Charge transfer with three strictly correlated electrons on 6 sites of a simple cubic lattice

A finite lattice model has three electrons, at most one per site. The sites are A (0,0,0), B (0,1,0), C (0,2,0), D (3,0,0), E (2,1,0), F (4,1,0). The softened Coulomb pair energy 500/√(r² + 4) is rounded to w = 224, 204, 177, 167, 139, 134, 121, 112, 109 at squared distances r² = 1, 2, 4, 5, 9, 10, 13, 16, 17. For 0 ≤ x ≤ 0.7 the mean occupations are ρ = A 0.2 + x, B 0.3, C 0.2 + x, D 1 − x, E 0.6, F 0.7 − x. A plan is a mixture of configurations (lists of occupied sites) with these means, and V(x) is the least mean repulsion of any plan.

The pair energies are
    B   C   D   E   F
A 224 177 139 167 109
B     224 134 177 112
C         121 167 109
D             204 204
E                 177

Lower bounds. For a potential u on the sites, let c be the least of repulsion minus summed u over the 20 configurations. Averaging over a plan gives V(x) ≥ c + Σ u_i ρ_i(x), a line of slope u_A + u_C − u_D − u_F. Each u below is optimal at the stated x, and a configuration that attains c is in brackets.
1. At x = 0, u = (18, 16, 0, 150, 151, 93) has c = 510 − 319 = 191 (ADE) and Σuρ = 314.1 − 225x, so V ≥ 505.1 − 225x.
2. At x = 0.7, u = (195, 237, 180, 49, 123, 0) has c = 625 − 612 = 13 (ABC) and Σuρ = 268.9 + 326x, so V ≥ 281.9 + 326x.
3. Lines 1 and 2 cross at x ≈ 0.41, where u = (68, 81, 58, 49, 123, 0) has c = 437 − 175 = 262 (ACD) and Σuρ = 172.3 + 77x, so V ≥ 434.3 + 77x.
4. Lines 1 and 3 cross at x ≈ 0.23, where u = (18, 23, 0, 65, 73, 8) has c = 437 − 83 = 354 (ACD) and Σuρ = 124.9 − 55x, so V ≥ 478.9 − 55x.
5. Lines 2 and 3 cross at x ≈ 0.61, where u = (102, 144, 87, 49, 123, 0) has c = 568 − 369 = 199 (ABE) and Σuρ = 203.8 + 140x, so V ≥ 402.8 + 140x.
6. Lines 1 and 4 cross at x ≈ 0.15, where u = (18, 16, 0, 72, 73, 15) has c = 437 − 90 = 347 (ACD) and Σuρ = 134.7 − 69x, so V ≥ 481.7 − 69x.
7. Lines 3 and 4 cross at x ≈ 0.34, where u = (10, 23, 0, 49, 65, 0) has c = 437 − 59 = 378 (ACD) and Σuρ = 96.9 − 39x, so V ≥ 474.9 − 39x.

Upper bounds. At both ends, and wherever the highest line changes, a plan attains it:
x = 0: 0.3 BDF + 0.3 DEF + 0.2 ADE + 0.1 CDE + 0.1 CDF costs 0.3·450 + 0.3·585 + 0.2·510 + 0.1·492 + 0.1·434 = 505.1.
Lines 1 and 6, x = 23.4/156 = 0.15: 0.3 BDF + 0.25 CDE + 0.2 ADE + 0.15 AEF + 0.1 CDF costs 0.3·450 + 0.25·492 + 0.2·510 + 0.15·453 + 0.1·434 = 471.35.
Lines 6 and 4, x = 2.8/14 = 0.2: 0.3 BDF + 0.3 CDE + 0.2 AEF + 0.1 ACD + 0.1 ADE costs 0.3·450 + 0.3·492 + 0.2·453 + 0.1·437 + 0.1·510 = 467.9.
Lines 4 and 7, x = 4/16 = 0.25: 0.25 AEF + 0.25 CDE + 0.2 ACD + 0.2 BDF + 0.1 BDE costs 0.25·453 + 0.25·492 + 0.2·437 + 0.2·450 + 0.1·515 = 465.15.
Lines 7 and 3, x = 40.6/116 = 0.35: 0.4 ACD + 0.2 BEF + 0.15 AEF + 0.15 CDE + 0.1 BDE costs 0.4·437 + 0.2·466 + 0.15·453 + 0.15·492 + 0.1·515 = 461.25.
Lines 3 and 5, x = 31.5/63 = 0.5: 0.4 ACD + 0.3 ACE + 0.2 BEF + 0.1 BDE costs 0.4·437 + 0.3·511 + 0.2·466 + 0.1·515 = 472.8.
Lines 5 and 2, x = 120.9/186 = 0.65: 0.5 ACE + 0.2 ACD + 0.15 BCD + 0.1 ABE + 0.05 ABF costs 0.5·511 + 0.2·437 + 0.15·479 + 0.1·568 + 0.05·445 = 493.8.
x = 0.7: 0.5 ACE + 0.2 ACD + 0.1 ABC + 0.1 ABE + 0.1 BCD costs 0.5·511 + 0.2·437 + 0.1·625 + 0.1·568 + 0.1·479 = 510.1.
Mixing neighbouring plans attains it in between, so V is exact throughout. Its greatest sag below its end-to-end chord is 46.35, and relative to that the largest gap was 111% with 2 lines, 29% with 3, 15% with 4 and 3.0% with 5 or 6.

At a kink two potentials are optimal, so their difference stops a combination of counts n from fluctuating:
x | slope | in every optimal plan
0.15 | −225 → −69 | n(ABC) = 1
0.2 | −69 → −55 | n(B) − n(DF) = −1
0.25 | −55 → −39 | n(BC) − n(D) = 0
0.35 | −39 → 77 | n(DF) = 1
0.5 | 77 → 140 | 63n(B) + 34n(A) + 29n(C) = 63, and also n(AB) = 1
0.65 | 140 → 326 | n(ABC) = 2
For any bias b between 140 and 326, V(x) − bx is least at x = 0.65.